Two-orbital bosons with pair exchange on the stacked honeycomb lattice at filling 1

Each site of the infinite stacked honeycomb lattice (honeycomb layers directly above one another) holds any number of bosons a and b, with n = n_a + n_b. A site has 3 in-plane bonds and 2 interlayer bonds.
H = −Σ_in-plane K_ij − ¼ Σ_interlayer K_ij + Σ u_i, with K_ij = a_i†a_j + b_i†b_j + h.c. and u = 1.65n(n − 1) − 0.15(a†² + b†²)(a² + b²).
Bound e, the lowest energy per site at mean density ⟨n⟩ = 1.

Bounds and percentage ranges are rounded outwards (lower ends down, upper ends up). Gaps and other percentages come from the printed numbers.

Anderson's bound writes H as a sum of overlapping cluster Hamiltonians h, each at least its lowest level. A chemical potential handles the density: replacing u by v = u + n shifts e by 1. Each h conserves N = Σ n, so small N can be diagonalized (levels at or near the minimum are rounded down, to certified floors). For the tail of large N, h is bounded by a sum of one-site floors, since ±K_ij ≤ n_i + n_j, and (a†² + b†²)(a² + b²) ≤ n² gives u ≥ −1.65n + (3/2)n².
An in-plane bond has h = −K₁₂ + (2/7)(v₁ + v₂). On |b, b⟩, |a, b⟩, |a, a⟩, |b², 0⟩, |ab, 0⟩, |a², 0⟩ (symmetrized) it is [4/7, 0, 0, −2, 0, 0; 0, 4/7, 0, 0, −2, 0; 0, 0, 4/7, 0, 0, −2; −2, 0, 0, 10/7, 0, −3/35; 0, −2, 0, 0, 53/35, 0; 0, 0, −2, −3/35, 0, 10/7]. For N = 0…4 the lowest levels are 0, −0.714, −1.0798, −1.006, −0.555. For whole n the floor is (3/7)n² − (83/70)n ≥ n − 2.7 on each end, so h ≥ N − 5.4, which is at least −0.4 from N = 5 on.
An interlayer bond has 1/4 times the h of an in-plane bond.
So e ≥ −1 + 3/2 × (−1.0798) − 0.27 ≥ −2.890.

Trial states bound e from above. The best Gutzwiller product of one-site states that was found has probabilities P(0), P(1), … ≈ 0.274, 0.489, 0.204, 0.031, 0.002, <0.001, … with a condensate amplitude of 0.97. From its unrounded amplitudes, on-site energy 0.9299 and hopping −3.2788 give e ≤ −2.348. Products of clusters of 2 sites, holding 1/3 of the in-plane bonds, give −2.360.

In the table, a cluster's bonds first have equal weights within a class, each with its share of its ends. Then each u, n and bond gets its own weight. The chemical potential is optimized for every entry. Sectors up to the listed N are certified one by one, on symmetric states, which hold the lowest level by Perron–Frobenius. Gaps from the reweighted bounds to −2.360 are relative to T = 3.28, the size of the hopping energy in the cluster product.
clusters | sites | N ≤ | states in the largest sector | e ≥ (equal) | e ≥ (reweighted) | gap | seconds
bonds | 2, 2 | 18 | 670 | −2.890 | −2.890 | 16% | 0.6
pairs of adjacent bonds of one class | 3, 3 | 8 | 671 | −2.684 | −2.678 | 9.7% | 0.4
4-rings | 4 | 10 | 4904 | −2.668 | −2.668 | 9.4% | 0.3

At the optimum the 4-site cluster has N = 4, and P(n) ≈ 0.226, 0.560, 0.203, 0.011, <0.001, …, against 0.271, 0.493, 0.204, 0.030, 0.002, <0.001, … in the cluster product. Thus −2.668 ≤ e ≤ −2.360, and the Gutzwiller bound is too high by 0.36% to 9.8% of T.

With the hopping scaled by s, using reweighted 4-rings:
s | e ≥ | Gutzwiller e ≤
1/4 | −0.350 | −0.130
1/2 | −1.048 | −0.775
3/4 | −1.841 | −1.541
5/4 | −3.510 | −3.176
3/2 | −4.361 | −4.016
2 | −6.077 | −5.717
As e is concave in s, the true hopping energy at s = 1 is at least (−6.077 + 2.36)/1 = −3.717 and at most (−2.36 + 0.35)/0.75 = −2.68.